Bounds on ground-state correlations in the spinless t–V model on a chain with triangles, four-rings and four sites per cell at n = 1/2

Spinless fermions move on an infinite one-dimensional lattice with sites A, B, C and D in each cell. Each cell's bonds, with the far end's cell offset in brackets, are of five types:
  α: A–C
  β: B–C, C–D
  γ: B–D
  δ: A–D(1), B–A(1)
  ζ: C–C(1)
Coordination numbers are 3 for A, B and D, and 5 for C.

  H = Σ_bonds [−t T_ij + V q_i q_j],

with T_ij = c†_i c_j + h.c. and q_i = n_i − ½. Here t = 1 and V = 4. There are n = 1/2 fermions per site, or 2 per cell, and e is the ground-state energy per site. What can be proved about ⟨q(B0) q(D0)⟩ and ⟨T(A0,D1)⟩ and about other local means, in any ground state averaged over the translations and point symmetries of H? Sites are named by position, so B1 is site B of cell 1.

Bounds and proved ranges are rounded outwards (lower ends down, upper ends up). Percentages and ratios come from the printed numbers.

The state's expectation values (moments) have the given density, and obey four more kinds of constraint. Minimizing and maximizing a mean over all symmetric moments that do so is a semidefinite program, whose dual certifies the range.

Positivity: ⟨O†O⟩ ≥ 0 for every O on one bond, and for all linear combinations of the following. Operators are taken from windows: those of radius 0 to 2, counted in bonds, around the sites A0 C0 hold 2, 8 and 14 sites. The largest supplies c_i. That of radius 1 supplies n_i; c†_i c_j; c_i c_j; q_i c_j; q_i c_l. Here a pair i, j is a bond; l is two bonds from i. Adjoints are included. Positivity is also imposed for all O on the sites A0 C0 B1 C1 D1. These involve 518 moments and give e ≥ −1.5609.

Energy: a ground state lies below every trial state. Uncorrelated sites, filled at random, have energy 0. A Hartree–Fock state in a doubled cell (densities that differ by up to 0.91 on equivalent sites) gives e ≤ −1.4563. Matrix-product states of bond dimension 16 and 40 give e ≤ −1.4602 and −1.4603. So the moments' energy is held below −1.4603.

Stationarity: ⟨[H, O]⟩ = 0 for every number-conserving O. A search among O of low degree gave twelve independent equations with no new moments, raising the bound to −1.5519. Examples follow.
O = c†_i c_j − h.c., with i = C1, j = B1, gives after merging equivalent terms
  −2⟨q(B1)⟩ + 2⟨q(C1)⟩ − ⟨T(A1,B1)⟩ + ⟨T(B1,C1)⟩ − ⟨T(B1,D1)⟩ − ⟨T(B1,C2)⟩ + ⟨T(C1,A2)⟩ − ⟨T(C0,B1)⟩ + 4⟨q(A1) T(B1,C1)⟩ − 4⟨q(A2) T(B1,C1)⟩ + 4⟨q(C2) T(B1,C1)⟩ + 4⟨q(C0) T(B1,C1)⟩ = 0.
From the best trial state's unrounded means these terms are about −0.003, −0.015, 0.002, 0.249, −0.033, −0.004, −0.011, −0.003, −0.024, −0.052, −0.054 and −0.052, which cancel to three decimals. Without stationarity, the moments found at the lowest and highest ⟨q(B0) q(D0)⟩ make it −0.21 and 0.07.
O = c†_i c_j − h.c., with i = C0, j = A0, gives after merging equivalent terms
  −2⟨q(A0)⟩ + 2⟨q(C0)⟩ − 2⟨T(A0,B0)⟩ − 2⟨T(A0,C1)⟩ + 2⟨T(C0,D1)⟩ + 8⟨q(B0) T(A0,C0)⟩ + 8⟨q(C1) T(A0,C0)⟩ − 8⟨q(D1) T(A0,C0)⟩ = 0.
From the best trial state's unrounded means these terms are about −0.010, −0.015, 0.004, 0.022, 0.009, −0.001, −0.010 and 0.001, which cancel to three decimals. Without stationarity, the moments found at the lowest and highest ⟨q(B0) q(D0)⟩ make it −0.10 and −0.01.
O = c†_i c_j − h.c., with i = D2, j = A1, gives after merging equivalent terms
  −2⟨q(A1)⟩ + 2⟨q(B2)⟩ − ⟨T(A1,B2)⟩ − ⟨T(A1,C2)⟩ + ⟨T(C1,D2)⟩ + ⟨T(B0,D2)⟩ − 4⟨q(C1) T(A1,D2)⟩ + 4⟨q(B2) T(A1,D2)⟩ + 4⟨q(C2) T(A1,D2)⟩ − 4⟨q(B0) T(A1,D2)⟩ = 0.
From the best trial state's unrounded means these terms are about −0.00978, 0.00284, 0.01834, 0.01119, 0.00448, −0.00641, 0.00572, 0.01436, −0.01620 and −0.02456, with sum −0.00002. Without stationarity, the moments found at the lowest and highest ⟨q(B0) q(D0)⟩ make it −0.01 and 0.03.

Stability: the state is a ground state of H − μN for some chemical potential μ, so ⟨O†[H − μN, O]⟩ ≥ 0. This is imposed for linear combinations of one-site operators from the window of radius 1. Since μ is unknown, they have to conserve N. For Hermitian O it is the sum rule ⟨[O, [H, O]]⟩ ≥ 0:
  O = q(B0) gives ⟨T(B0,C0)⟩ + ⟨T(B0,D0)⟩ + ⟨T(B0,A1)⟩ ≥ 0.

The table has the proved ranges as constraints are added, and then as some are weakened again.
constraints | ⟨q(B0) q(D0)⟩ | ⟨T(A0,D1)⟩ | seconds
single bonds and energy | −0.250 to 0.250 | −1.000 to 1.000 | 0.1
positivity and energy | −0.226 to 0.226 | 0.150 to 0.677 | 2
+ stationarity | −0.223 to 0.215 | 0.184 to 0.654 | 2
+ stability | −0.223 to 0.215 | 0.184 to 0.654 | 2
no energy ceiling | −0.250 to 0.250 | −0.109 to 0.708 | 2
no energy ceiling and no stability | −0.250 to 0.250 | −0.708 to 0.708 | 1
For ⟨q(B0) q(D0)⟩, stationarity narrows the range by 3.1%. With no ceiling it is 1.1 times as wide. For ⟨T(A0,D1)⟩, stationarity narrows the range by 11%. With no ceiling it is 1.7 times as wide, and there stability cuts 42% of the range.

With all constraints, the proved ranges are these, beside uncertified values.
mean | bonds apart | proved range | best trial state | mean field
⟨q(B0)⟩ | 0 | −0.109 to 0.089 | 0.001 | 0.002
⟨q(C0)⟩ | 0 | −0.105 to 0.116 | −0.008 | −0.006
⟨q(A0)⟩ | 0 | −0.148 to 0.193 | 0.005 | 0.003
⟨T(A0,D1)⟩ | 1 | 0.184 to 0.654 | 0.408 | 0.397
⟨T(A0,C0)⟩ | 1 | −0.118 to 0.527 | 0.139 | 0.136
⟨T(B0,D0)⟩ | 1 | −0.134 to 0.746 | 0.033 | 0.027
⟨T(B0,C0)⟩ | 1 | −0.047 to 0.510 | 0.249 | 0.236
⟨T(C0,C1)⟩ | 1 | −0.192 to 0.613 | 0.114 | 0.111
⟨T(C0,C2)⟩ | 2 | −0.392 to 0.413 | 0.003 | 0.002
⟨q(B0) q(D0)⟩ | 1 | −0.223 to 0.215 | 0.183 | 0.192
⟨q(B0) q(C0)⟩ | 1 | −0.229 to −0.001 | −0.211 | −0.214
⟨q(A0) q(C0)⟩ | 1 | −0.221 to −0.019 | −0.187 | −0.189
⟨q(C0) q(C1)⟩ | 1 | −0.245 to −0.044 | −0.207 | −0.212
⟨q(A0) q(D1)⟩ | 1 | −0.236 to −0.111 | −0.214 | −0.217
⟨q(D0) q(C1)⟩ | 2 | −0.140 to 0.230 | 0.194 | 0.200
⟨q(B0) q(D2)⟩ | 2 | −0.045 to 0.232 | 0.186 | 0.191

The ranges exclude none of the mean-field values. The energy itself is known to 6.3% of the 1.4603 gained over the uncorrelated sites: −1.5519 ≤ e ≤ −1.4603.